Enclosing the natural occupation numbers of VC

VC has a bond of 1.58 Å, with z pointing from V to C. Ĥ is the Coulomb Hamiltonian of 9 electrons (20 more are frozen) in 9 orbitals: 7σ² 8σ² 3π⁴ 1δ¹ of Hartree–Fock (ROHF) in def2-TZVP, and the lowest 4 of the 5 virtual combinations closest to the MINAO space. Its rounded integrals define a finite-basis problem, not the continuum one. Energies are in mEh, with totals counted from E(ROHF) = −980.467 Eh. The spin-averaged Fock levels are 7σ −634 (70% on C), 8σ −306 (67% on V), 3π −274 (64% on C), 1δ −65/248, 9σ 42 (83% on V) and 4π 295 (64% on V). Percentages are uncertified weights of orbitals on atoms and, below, of vectors in excitations i → a of the ROHF determinant (only the largest are listed).

ψ is the lowest of 2224 ²A₁ states (in C₂v), and n₁ ≥ … ≥ n₉ are the eigenvalues of its spin-summed one-electron density matrix. Given sharp floors L under its energy and β under the next level, bound them from the energies E and occupations of trial states φ: configuration interaction with at most a given number of unpaired electrons, the seniority. Bounds are rounded outwards. Widths are taken from the printed bounds; other table entries, intermediate steps and diagnostics use unrounded values.

As an exception, sums of occupations come from their rounded bounds. The margin (±) from Weyl's inequality is rounded up.

The second ²A₁ level (79% 8σ → 9σ), rounded down, is β = −47. A verified Cholesky factorization of Ĥ − β plus a rank-one term proves that only ψ lies below it (this step needs the whole matrix, and is not timed below). A converged Temple bound gives L ≈ −97.2423. By Eckart, the angle between φ and ψ has sin²θ ≤ (E − L)/(β − L). Half of any orbital's occupation is a probability, sin²α, and no measurement separates two states by more than their angle, so α moves by at most θ. By min–max this holds for each n_k.

Seniority 5 lies 0.46600 above L, so θ ≤ arcsin √(0.46600/50.242) ≈ 0.09646. Its n₆ = 0.0965 has α = 0.2214, so ψ's lies between 2 sin²(0.2214 − θ) and 2 sin²(0.2214 + θ), in [0.031, 0.196]. Its n₄ = 1.9038 has α = 1.3497, so ψ's lies between 2 sin²(1.3497 − θ) and 2 sin²(1.3497 + θ), in [1.804, 1.970]. Weyl's inequality with the trace distance gives only n₆ = 0.0965 ± 0.193, which does not even prove it positive. The last column divides by the uncertified true n₆ = 0.0973.
φ | dimension | ms to find φ | E − L | θ ≤ | true θ (uncertified) | n₄ of φ | of ψ | n₆ of φ | of ψ | width/n₆
ROHF | 1 | <0.1 | 97.2 | no bound | – | – | – | – | – | –
seniority 1 | 280 | 3 | 44.7 | 1.24 | 0.29 | 1.9305 | [0.045, 2] | 0.0704 | [0, 1.956] | 20
seniority 3 | 920 | 76 | 35.6 | 1.01 | 0.24 | 1.9122 | [0.245, 2] | 0.0881 | [0, 1.755] | 18
seniority 5 | 2000 | 740 | 0.466 | 0.0965 | 0.035 | 1.9038 | [1.804, 1.970] | 0.0965 | [0.031, 0.196] | 1.7

With seniority 5's θ ≤ 0.0965:
occupation | φ's natural orbital | in φ | α | in ψ
n₁ | 99% 7σ | 1.9927 | 1.5103 | [1.951, 2]
n₂ | 99% 8σ | 1.9631 | 1.4345 | [1.893, 1.997]
n₃, n₄ | 100% 3π | 1.9038 | 1.3497 | [1.804, 1.970]
n₅ | 100% 1δ | 1.0002 | 0.7855 | [0.808, 1.192]
n₆, n₇ | 100% 4π | 0.0965 | 0.2214 | [0.031, 0.196]
n₈ | 100% 9σ | 0.0246 | 0.1111 | [0.0004, 0.0850]
n₉ | 100% 1δ | 0.0190 | 0.0975 | [0, 0.075]

The weak occupations, from n₆ on, add up to [0.06, 0.56], while 9 less the others gives [0.00, 0.74]. Between 0.02 and 1.98, a common rule for choosing active orbitals, lie n₃ to n₇, and n₁, n₂, n₈ and n₉ remain undecided. Lowering L by 0.1 would widen n₆ to [0.026, 0.208], by 1 to [0.005, 0.292] and by 10 to [0, 0.736].

Varying V–C, with new orbitals, seniority 5 gives:
V–C | E − L | β − L | θ ≤ | n₄ of φ | of ψ | n₆ of φ | of ψ
1.40 Å | 0.297 | 60 | 0.0702 | 1.9289 (3π) | [1.867, 1.972] | 0.0717 (4π) | [0.028, 0.133]
1.58 Å | 0.466 | 50 | 0.0965 | 1.9038 (3π) | [1.804, 1.970] | 0.0965 (4π) | [0.031, 0.196]
1.70 Å | 1.04 | 25 | 0.204 | 1.8876 (3π) | [1.632, 1.998] | 0.1126 (4π) | [0.002, 0.369]
1.90 Å | 10.5 | 18 | 0.873 | 1.4760 (8σ) | [0.051, 2] | 0.5130 (9σ) | [0, 1.945]